A pseudospin-9/2 Bose gas with collision energies 1, 0, 6, 4, 1: bounds for all particle numbers

N bosons share the 10 states of a pseudospin f = 9/2, such as the lowest Landau level of a sphere with 9 vortices. With n_F the number of pairs of total spin F = 1, 3, 5, 7, 9,
H = n₁ + 6 n₅ + 4 n₇ + n₉.
Bound the ground-state energy E_N for every N, and the energy per pair e = lim 2E_N/N².

Bounds are rounded outwards (lower ones down, upper ones up), and the certificate's constant and x_F terms down. Gaps and percentages come from the printed numbers.

The energy per pair is linear in the fractions x_F of pairs with each F, and any condensate bounds it from above. In one Zeeman state the x_F are squared Clebsch–Gordan coefficients, and the energies are about 1 for |9/2⟩, 2.412 for |7/2⟩, 3.376 for |5/2⟩, 2.286 for |3/2⟩ and 2.205 for |1/2⟩. The lowest has x = (0, 0, 0, 0, 1). Among all superpositions of two Zeeman states, the following have the two lowest interior minima. The state √p |3/2⟩ + √(1 − p) |−1/2⟩ has at most (5558/2431) p² + (5361/2431) (1 − p)² + 2.2108 p(1 − p), which is at most 1.675 at p = 0.482. The state √p |5/2⟩ + √(1 − p) |1/2⟩ has (746/221) p² + (5361/2431) (1 − p)² + (5384/2431) p(1 − p), which is at most 1.848 at p = 0.326. A search over all 10 amplitudes finds nothing below the best of these, so e ≤ 1.000, with x ≈ (0, 0, 0, 0, 1.000).

For k = 1, …, 9, the rank-k multipole's square, N + 2 Σ R_k(F) n_F with the 6j symbol R_k(F) = 10{9/2 9/2 F; 9/2 9/2 k}, isn't negative. So G_k = Σ R_k(F) x_F ≥ −1/(N − 1), which tends to 0. Minimizing over the x_F under such conditions bounds e from below. Start from e ≥ 0 at x₃ = 1, and each time impose the violated one that gains most.
1. G₇ = (5746 x₁ − 11424 x₃ + 19176 x₅ + 4603 x₇ + 81 x₉)/43758 is −0.261 there. Imposing G₇ ≥ 0 gives e ≥ 0.665, at x₁ = 336/505 and x₃ = 169/505. In its place, G₆ (which was −0.19) would give 0.551, G₁ (which was −0.76) would give 0.480 and G₄ (which was −0.40) would give 0.404.
2. G₈ = (−2210 x₁ + 2380 x₃ + 1156 x₅ + 103 x₇ + x₉)/4862 is −0.139 there. Imposing G₈ ≥ 0 gives e ≥ 0.984, at x₁ = 7/410, x₃ = 19/1230 and x₉ = 119/123. In its place, G₅ (which was −0.11) would give 0.898, G₃ (which was −0.47) would give 0.867 and G₁ (which was −0.89) would give 0.837.
All 9 now hold. As Σ x_F = 1,
x₁ + 6 x₅ + 4 x₇ + x₉ ≥ 0.9844 + 8.089 G₇ + 2.303 G₈ + 0.9232 x₅ + 2.1159 x₇,
so for every N, 0.9844 N(N − 1) − 10.392 N ≤ 2E_N ≤ N(N − 1). This certificate is rounded.

Unrounded, the best condensate has, for k ≤ 8, G₁ ≈ 0.82, G₂ ≈ 0.55, G₃ ≈ 0.29, G₄ ≈ 0.13, G₅ ≈ 0.042, G₆ ≈ 0.010, G₇ ≈ 0.0019, G₈ ≈ 0.00021. Its excess of 0.0156 over 0.9844 comes from the certificate's terms (multiplier times value in the unrounded state), led by 8.089·0.00185 for G₇ (96%) and 2.303·0.000206 for G₈ (3%). The other 1% is rounding.

Any q of the bosons have at least the q-particle ground energy, so that energy per pair also bounds e. It can be taken for the plain H, or after subtracting the best multiples of the G_k.
q | levels | e ≥, plain | e ≥, with G_k | gap | time
2 | 5 | 0.000 | 0.984 | 0.95% | <1 ms
3 | 15 | 0.613 | 0.985 | 0.89% | 90 ms
4 | 43 | 0.786 | 0.987 | 0.77% | 0.2 s
6 | 227 | 0.856 | 0.989 | 0.65% | 0.4 s
8 | 910 | 0.891 | 0.991 | 0.53% | 2 s
Gaps are shares of 148/55 − 1.000, the gain over the mean pair energy. So 0.991 ≤ e ≤ 1.000, with the lower bound from the row q = 8, whose own certificate isn't printed.

At finite N, the bounds on E_N are:
N | ≥ (same certificate) | ≥ (linear program at this N) | ≤ (diagonalization) | ≤ (condensate)
5 | −16.2 | 3.2 | 8.5 | 10.0
6 | −16.5 | 5.5 | 12.9 | 15.0
8 | −14.1 | 12.5 | 25.0 | 28.0
9 | −11.4 | 17.3 | 33.1 | 36.0
12 | 2.6 | 38.2 | 62.0 | 66.0